A spin glass with local fields on the square lattice, repeating every 24 sites

The infinite square lattice consists of the integer points (x, y), with metric R² = x² + y². Spins σ = ±1 have H = −Σ J σσ′ − Σ η σ, with bonds on the pairs at R² = 1. The couplings have periods (6,0) and (0,4). Counting x from 0 along each row, the rows y = 0 to 3 of a cell are abcdef, ghijkl, mnopqr, stuvwx. Two letters name a bond, which may cross into the next cell. Unless listed, J = 1 and η = 0.

Sample 1: J = −1 on ab, as, cd, ci, dj, ek, ew, hi, ij; η = −1 on i, l, n; η = −2 on d, j, s, t, v, w, x; η = 2 on e, q, r, u.
Sample 2: J = −1 on bt, fx, kl, qw; η = −1 on c, k, r; η = −2 on e; η = 2 on a, h, n, x.
Sample 3: J = −1 on ab, as, bh, mn, rx, wx; η = −1 on m, q, t; η = 1 on w; η = 2 on c, h, j, r.
Sample 4: J = −1 on gh, gm, pq, rx; η = 1 on e, h; η = −2 on c; η = 2 on t, u.

Bound each sample's ground-state energy per cell, E₀, over all configurations of the infinite lattice.

Per cell, E = −S + 2W, where S is the sum of the strengths |J| and |η|, and W is that sum over the broken (positive) terms. A loop with a negative product of J, or a path [a…b] with a negative product of J and its two end fields, must break one of these terms. If such loops and paths are weighted so that those through each term add to at most its strength, their total weight is at most W. Those tried here repeat no letter, paths have at most 6 terms, and loops must close in the infinite lattice.

Sample 1 has S = 73. Its shortest candidates have 3 terms ([de], [dj], [ij], [lr], [qw], [rx], [tu], [uv]), and the best weights give W ≥ 8. Breaking de, dj, ij, lr, qw, rx, tu, uv in every cell would pay for these, but gives abhg no break. Allowing up to 4, 5 terms (43, 118 candidates) gives 27/2, 14.
The certificate puts weight 1 on [dj], [ij], [lr], [qw], [rx], [tu], [uv], abhg, afxs, dewv, eflk, hion, [qpv], [dcbt]. So E₀ ≥ −73 + 2·14 = −45.
Setting σ = +1 only on e, i breaks ab, as, cd, de, dj, ef, io, i, q, r, u (a single letter is a field), so W = 14 and E₀ = −45. The shortest loops and paths proved 57% of W. A ground state can break terms with spare strength only at zero density, and here these are ci, cu, gl, gm, jk, jp, kq, mn, mr, ms, nt, op, ou, qr, st, wx, e, n, s, w, x.

Sample 2 has S = 61. Its shortest candidate has 3 terms ([rx]), and the best weights give W ≥ 1. Breaking rx in every cell would pay for it, but gives abts no break. Allowing up to 4, 5, 6 terms (17, 43, 114 candidates) gives 7, 8, 9.
The certificate puts weight 1 on [rx], afxs, bcut, klrq, pqwv, [ewx], [cion], [hijk], [aglfe]. So E₀ ≥ −61 + 2·9 = −43.
Setting σ = +1 on the whole cell breaks bt, fx, kl, qw, c, e, k, r, so W = 9 and E₀ = −43. The shortest loops and paths proved 11% of W. Strength is spare on ab, bh, cd, de, dj, dv, ek, gh, gm, hn, jp, mn, mr, ms, nt, op, ou, st, uv, a, h, n.

Sample 3 has S = 60. Its shortest candidates have 3 terms ([mr], [qr], [qw]), and the best weights give W ≥ 2. Breaking mr, q in every cell would pay for these, but gives afxs no break. Allowing up to 4, 5, 6 terms (17, 28, 127 candidates) gives 13/2, 13/2, 7.
The certificate puts weight 1 on [mr], [qw], efxw, [hnt], abcihg, glrxsm, [cutbh]. So E₀ ≥ −60 + 2·7 = −46.
Setting σ = −1 only on b, m, s, t, x breaks bc, fx, gm, mr, nt, tu, q, so W = 7 and E₀ = −46. The shortest loops and paths proved 29% of W.

Sample 4 has S = 56. Its shortest candidate has 3 terms ([cu]), and the best weights give W ≥ 1. Breaking cu in every cell would pay for it, but gives abhg no break. Allowing up to 4 terms (12 candidates) gives 6.
The certificate puts weight 1 on [cu], abhg, glrm, jkqp, qrxw, [cbt]. So E₀ ≥ −56 + 2·6 = −44.
Setting σ = +1 on the whole cell breaks gh, gm, pq, rx, c, so W = 6 and E₀ = −44. The shortest loops and paths proved 17% of W.

All this took 0.3 s, with the cell's loops and paths already listed.